A moment bootstrap for the extended Hubbard model on the sawtooth chain at n = 1/2

Spin-½ electrons move on an infinite one-dimensional lattice with sites A and B in each cell. Each cell's bonds, with the far end's cell offset in brackets, are of two types:
  α (base): A–A(1), with t = 1, V = −0.5
  β (teeth): A–B, B–A(1), with t = 0.7, V = −0.35
Coordination numbers are 4 for A, and 2 for B.

  H = Σ_bonds [−t T_ij + V n_i n_j] + Σ_sites U d_i,

with T_ij = Σ_σ (c†_iσ c_jσ + h.c.), n_i = n_i↑ + n_i↓ and d_i = n_i↑ n_i↓. Here U = 5. There are n = 1/2 electrons per site, or 1 per cell, and e is the ground-state energy per site. Which families of operators raise the lower bound on e most?

Bounds on e are rounded outwards (lower ones down, upper ones up). Gaps and percentages come from the rounded bounds.

For any operators O_a, the matrix ⟨O_a† O_b⟩ is positive semidefinite. The expectation values (moments) of a ground state averaged over the symmetries of H obey this. So the least energy of all symmetric moments that do, and that have the given density, is a lower bound, which a sum of squares certifies. Sites are named by position, so B1 is site B of cell 1. The equations of motion
  [c↑(A1), H] = −[c↑(A0) + c↑(A2)] − 0.7 [c↑(B0) + c↑(B1)] + 5 n↓(A1) c↑(A1) − 0.5 [n(A0) + n(A2)] c↑(A1) − 0.35 [n(B0) + n(B1)] c↑(A1),
  [c↑(B0), H] = −0.7 [c↑(A0) + c↑(A1)] + 5 n↓(B0) c↑(B0) − 0.35 [n(A0) + n(A1)] c↑(B0)
suggest which O to try.

Positive density matrices on single bonds, kept throughout, give e ≥ −1.24621. At that optimum the amplitudes g = ⟨c†_i↑ c_j↑⟩ around site A have Σg² = 2 × 0.305² + 2 × 0.231² ≈ 0.293, above Pauli's limit ⟨n↑⟩(1 − ⟨n↑⟩) = 0.340 × 0.660 ≈ 0.224. Operators are taken from windows: those of radius 0 and 1, counted in bonds, around the sites A0 B0 A1 A2 hold 4 and 9 sites. Taking as O every c_i and c†_i in the largest window gives −1.15923. That optimum has Σg² = 2 × 0.251² + 2 × 0.201² ≈ 0.207. The site is empty, spin up, spin down or doubly occupied with probabilities 0.289, 0.3475, 0.3475 and 0.016, for which Cauchy–Schwarz allows 0.3475(√0.289 + √0.016)² ≈ 0.153, so no state has these moments. Adding b_iσ = (2n_i,−σ − 1)c_iσ gives −1.05393.

Upper bounds come from trial states. Uncorrelated sites, filled at random so as to minimize just the on-site terms, have energy −0.15. A Hartree–Fock state in a doubled cell (local spins up to 0.21, hardly any net spin) gives e ≤ −0.83210. Matrix-product states of bond dimension 16, 40 and 100 give e ≤ −0.96112, −0.96474 and −0.96552. A gap is the distance from a lower bound to −0.96552, relative to the energy −0.15 + 0.96552 = 0.81552 gained over the uncorrelated sites.

Each round now tries every remaining family and keeps the best. One-site operators fill the window of radius 1, and the others that of radius 0, which has 4 bonds. Here a pair i, j is a bond; a triple i, j, k is any three connected sites; l is two bonds from i; ñ_i = n_i − 1; S is the spin. Adjoints and all spin components are included. The 3-site ρ is the density matrix of the sites A0 B0 A1, A0 A1 A2, A0 A1 B1 and B0 A1 B1. A ground state also has ⟨[H, O]⟩ = 0, which is tried for number-conserving O of low degree whose equation needs no new moments. Each entry is the rise of the rounded lower bound, in percent of the distance 0.08841 from −1.05393 to the upper bound, and 0 stands for anything under 0.05.
family | new moments at first | round 1 | round 2 | round 3 | round 4 | round 5 | round 6
{n_i, n_i², S_i, c†_i c_j} | 93 | 13.2 | 0.5 | 0.2 | 0.1 | 0 | 0
{c_i c_i, c_i c_j} | 33 | 0 | 0.2 | 0.3 | 0 | 0 | 0
ñ_i c_j | 68 | 32.8 | 2.6 | 3.6 | 2.9 | kept | kept
S_i c_j | 73 | 26.0 | 4.2 | 4.6 | kept | kept | kept
c†_i c_j c_j | 70 | 12.5 | 2.0 | 2.1 | 1.2 | 1.6 | 0.8
S_i S_j | 9 | 0 | 0 | 0 | 0 | 0 | 0
S_i b_j | 73 | 20.4 | 2.7 | 2.2 | 1.0 | 1.0 | 1.2
c†_i c_j c_k | 225 | 6.4 | 5.7 | kept | kept | kept | kept
S_i c_l | 50 | 5.1 | 5.2 | 3.7 | 2.8 | 3.3 | kept
3-site ρ | 210 | 45.3 | kept | kept | kept | kept | kept
⟨[H, O]⟩ = 0 | 0 | no equations | 1.4 | 0.6 | 0.5 | 1.1 | 0.8
Once 3-site ρ is in, the gain from ⟨[H, O]⟩ = 0 grows from 0% to 1.4%. Most of what ñ_i c_j offered in round 1 is also supplied by 3-site ρ. Most of what S_i c_j offered in round 1 is also supplied by 3-site ρ.

In the ladder each row adds to those above it. The last columns are some uncertified means at one optimum. Sums and limits use their unrounded values.
added | moments | largest matrix | seconds for this solve alone | lower bound | gap | d_i on A | T_ij on α | n_i n_j on α | T_ij on β | S_i·S_j on α | Σg² | its Cauchy–Schwarz limit
bonds only | 22 | 4 | <0.1 | −1.24621 | 34% | 0.037 | 1.222 | 0.286 | 0.924 | −0.214 | 0.293 | 0.189
c_i | 31 | 9 | <0.1 | −1.15923 | 24% | 0.016 | 1.005 | 0.422 | 0.804 | −0.317 | 0.207 | 0.153
b_i | 52 | 18 | <0.1 | −1.05393 | 11% | 0.038 | 0.852 | 0.498 | 0.801 | −0.310 | 0.171 | 0.191
3-site ρ | 262 | 18 | 0.2 | −1.01388 | 5.9% | 0.038 | 0.843 | 0.405 | 0.784 | −0.143 | 0.166 | 0.191
c†_i c_j c_k | 436 | 36 | 0.4 | −1.00880 | 5.3% | 0.039 | 0.838 | 0.401 | 0.781 | −0.130 | 0.164 | 0.191
S_i c_j | 482 | 44 | 0.5 | −1.00470 | 4.8% | 0.040 | 0.833 | 0.401 | 0.780 | −0.127 | 0.163 | 0.192
ñ_i c_j | 521 | 52 | 0.6 | −1.00214 | 4.5% | 0.039 | 0.833 | 0.397 | 0.778 | −0.127 | 0.162 | 0.192
S_i c_l | 560 | 56 | 0.5 | −0.99923 | 4.1% | 0.040 | 0.833 | 0.389 | 0.777 | −0.123 | 0.162 | 0.193
S_i b_j | 657 | 64 | 0.8 | −0.99817 | 4.0% | 0.040 | 0.833 | 0.387 | 0.777 | −0.123 | 0.162 | 0.193
all the others at once | 778 | 72 | 1 | −0.99667 | 3.8% | 0.042 | 0.836 | 0.392 | 0.778 | −0.122 | 0.163 | 0.195

From the bound −0.99817 after round 6, leaving out c_i costs 0.06156; b_i costs 0.02764; ñ_i c_j costs 0.00317; S_i c_l costs 0.00307; S_i c_j costs 0.00251; c†_i c_j c_k costs 0.00187; S_i b_j costs 0.00106; 3-site ρ costs 0.00090.

The gap 0.03115 of the best bound splits among the terms of H by the difference of their uncertified means:
term | coefficient per site | mean in the bound | in the best trial state | part of the gap
d_i on A | 2.5 | 0.04207 | 0.04072 | −0.0034
d_i on B | 2.5 | 0.00535 | 0.00583 | 0.0012
T_ij on α bonds | −0.5 | 0.83581 | 0.79894 | 0.0184
n_i n_j on α bonds | −0.25 | 0.39181 | 0.37399 | 0.0045
T_ij on β bonds | −0.7 | 0.77759 | 0.75770 | 0.0139
n_i n_j on β bonds | −0.35 | 0.15722 | 0.16727 | −0.0035
These approximate parts add up to 0.0311.

Result: −0.99667 ≤ e ≤ −0.96552, a gap of 3.8%. The best mean-field energy found, −0.83210, is too high by 0.13342 to 0.16457.